Bottom of the lowest band, from local energies, in an orthorhombic lattice with space group P2₁2₁2

A particle in the infinite continuum has H = −∇² + V, where

V = −1.5 C₁ + 3 C₂ − 2.5 C₃ + 3 C₄
C₁ = cos z
C₂ = cos x cos y
C₃ = cos x sin z
C₄ = sin x sin y sin z

The coordinates are the phases bᵢ·r of the cell's reciprocal basis, so ∇² = ∂x² + 1.5∂y² + 2∂z², with energies in units of ħ²b₁²/2m. Reciprocal vectors G = (h, j, l) have integer entries, and |G|² = h² + 1.5j² + 2l². Bound the least energy E₀, which is measured from V's mean.

Bounds are rounded outwards (lower ones down, upper ones up). Percentages come from the printed numbers.

Term by term V ≥ −(1.5×1 + 3×1 + 2.5×1 + 3×1) = −10, and subdividing the cell proves V ≥ v = −5.92. To improve on E₀ ≥ −5.92, write H = (∇ + ∇S)†·(∇ + ∇S) + ε, with S real and periodic. Here ε = V + ∇²S − |∇S|² is the local energy of exp(−S). The first term is nonnegative and annihilates exp(−S), so min ε ≤ E₀ ≤ max ε (Barta).

Build S from C₁, C₂, C₃ and C₄. Each symmetrized wave C below has −∇²C = tC, so its coefficient in ∇Cᵢ·∇Cⱼ is that in CᵢCⱼ times (tᵢ + tⱼ − t)/2.

wave | t | size at most
C₁ | 2 | 1
C₂ | 2.5 | 1
C₃ | 3 | 1
C₄ | 4.5 | 1
C₅ = cos y sin z | 3.5 | 1
C₆ = cos 2x | 4 | 1
C₇ = cos x cos y cos z | 4.5 | 1
C₈ = sin 2x sin y | 5.5 | 1
C₉ = cos 2y | 6 | 1
C₁₀ = cos 2x cos y sin z | 7.5 | 1
C₁₁ = cos 2z | 8 | 1
C₁₂ = cos x sin 2z | 9 | 1
C₁₃ = cos 2x cos 2y | 10 | 1
C₁₄ = sin x sin y sin 2z | 10.5 | 1
C₁₅ = sin 2x sin 2y sin z | 12 | 1
C₁₆ = cos 2x cos 2z | 12 | 1
C₁₇ = sin 2x sin y cos 2z | 13.5 | 1
C₁₈ = cos 2y cos 2z | 14 | 1
C₁₉ = cos 2x cos 2y cos 2z | 18 | 1

C₁² = 1/2 + (1/2) C₁₁, so |∇C₁|² = 1 − C₁₁
C₁C₂ = C₇, so ∇C₁·∇C₂ = 0
C₁C₃ = (1/2) C₁₂, so ∇C₁·∇C₃ = −C₁₂
C₁C₄ = (1/2) C₁₄, so ∇C₁·∇C₄ = −C₁₄
C₂² = 1/4 + (1/4) C₆ + (1/4) C₉ + (1/4) C₁₃, so |∇C₂|² = 5/8 + (1/8) C₆ − (1/8) C₉ − (5/8) C₁₃
C₂C₃ = (1/2) C₅ + (1/2) C₁₀, so ∇C₂·∇C₃ = (1/2) C₅ − (1/2) C₁₀
C₂C₄ = (1/4) C₁₅, so ∇C₂·∇C₄ = −(5/8) C₁₅
C₃² = 1/4 + (1/4) C₆ − (1/4) C₁₁ − (1/4) C₁₆, so |∇C₃|² = 3/4 + (1/4) C₆ + (1/4) C₁₁ + (3/4) C₁₆
C₃C₄ = (1/4) C₈ − (1/4) C₁₇, so ∇C₃·∇C₄ = (1/4) C₈ + (3/4) C₁₇
C₄² = 1/8 − (1/8) C₆ − (1/8) C₉ − (1/8) C₁₁ + (1/8) C₁₃ + (1/8) C₁₆ + (1/8) C₁₈ − (1/8) C₁₉, so |∇C₄|² = 9/16 − (5/16) C₆ − (3/16) C₉ − (1/16) C₁₁ − (1/16) C₁₃ − (3/16) C₁₆ − (5/16) C₁₈ + (9/16) C₁₉

For S = s₁C₁ + s₂C₂ + s₃C₃ + s₄C₄, ε has mean −s₁² − 0.625 s₂² − 0.75 s₃² − 0.5625 s₄², and its terms include C₁ times −1.5 − 2 s₁, C₂ times 3 − 2.5 s₂, C₃ times −2.5 − 3 s₃ and C₄ times 3 − 4.5 s₄.

The coefficients −0.75, 1.2, −5/6 and 2/3 would make ∇²S cancel V. Tuned for a term-by-term estimate, S = −0.017 C₁ + 0.41 C₂ − 0.33 C₃ + 0.66 C₄ gives
ε = −0.4320515 − 1.466 C₁ + 1.975 C₂ − 1.51 C₃ + 0.03 C₄ + 0.1353 C₅ + 0.0878875 C₆ + 0.1089 C₈ + 0.1026875 C₉ − 0.1353 C₁₀ + 0.000289 C₁₁ + 0.01122 C₁₂ + 0.1322875 C₁₃ − 0.02244 C₁₄ + 0.33825 C₁₅ + 0.3267 C₁₇ + 0.136125 C₁₈ − 0.245025 C₁₉.
The waves add up to at most 6.764 in size, so E₀ ≥ −7.20, which is no better than v.

Tuned for the true minimum, S = −0.34 C₁ + 0.7 C₂ − 0.51 C₃ + 0.38 C₄ gives
ε = −0.69815 − 0.82 C₁ + 1.25 C₂ − 0.97 C₃ + 1.29 C₄ + 0.357 C₅ − 0.08115 C₆ + 0.0969 C₈ + 0.088325 C₉ − 0.357 C₁₀ + 0.0596 C₁₁ + 0.3468 C₁₂ + 0.315275 C₁₃ − 0.2584 C₁₄ + 0.3325 C₁₅ − 0.168 C₁₆ + 0.2907 C₁₇ + 0.045125 C₁₈ − 0.081225 C₁₉.
At (0, π, 0), ε ≈ −2.59, and subdivision proves −2.70 ≤ ε ≤ 2.6 everywhere.

Since min ε is concave in S, it can be maximized numerically, and then proved by subdivision. The listed waves join S in order of their terms' sizes in the last ε above. The shortfall is measured from the upper end of −1.909 ≤ E₀ ≤ −1.908, which Ritz's method and a Schur complement give in 487 fully symmetric functions (the ground state is positive, so it has that symmetry).

waves in S | rounded coefficients of C₁, C₂, C₃, C₄ | E₀ ≥ | relative shortfall | time
C₁, C₂, C₃ and C₄ | −0.34, 0.70, −0.51, 0.38 | −2.70 | 42% | 87 ms
+ C₅, C₁₀ | −0.39, 0.76, −0.55, 0.38 | −2.59 | 36% | 0.2 s
+ C₁₂, C₁₃, C₁₅ | −0.47, 0.87, −0.59, 0.47 | −2.40 | 26% | 0.6 s
+ C₈, C₉, C₁₄, C₁₆, C₁₇ | −0.49, 0.93, −0.67, 0.47 | −2.23 | 17% | 1.9 s
+ C₆, C₇, C₁₁, C₁₈, C₁₉ | −0.48, 0.91, −0.67, 0.49 | −2.15 | 13% | 0.5 s
+ 19 more from the previous row's ε | −0.49, 0.98, −0.72, 0.52 | −2.05 | 7.4% | 1.1 s

Second-order perturbation theory gives −1.5²×(1/2)/2 − 3²×(1/4)/2.5 − 2.5²×(1/4)/3 − 3²×(1/8)/4.5 ≈ −2.233, which is provably too low, by about 17% of |E₀|.

Scale V by λ, and compare the first row's bound and relative shortfall with those of the Schur complement on the 8 functions of least t, which lowers λV among the rest to a floor proved afresh for each λ. Barta's bounds use the unrounded coefficients.

λ | E₀ at most | floor of λV | rounded coefficients in S | Barta | Schur
0.25 | −0.13804 | −1.48 | −0.14, 0.26, −0.18, 0.14 | −0.307 (122%) | −0.13836 (0.23%)
1 | −1.908 | −5.92 | −0.34, 0.70, −0.51, 0.38 | −2.70 (42%) | −2.18 (14%)
4 | −14.8 | −23.7 | −0.73, 1.6, −1.2, 0.86 | −16.1 (8.8%) | −21.5 (45%)
16 | −76.5 | −94.7 | −1.5, 3.5, −2.5, 1.9 | −78.3 (2.4%) | −104.7 (37%)

Barta's bound is the higher only at λ = 4 and 16.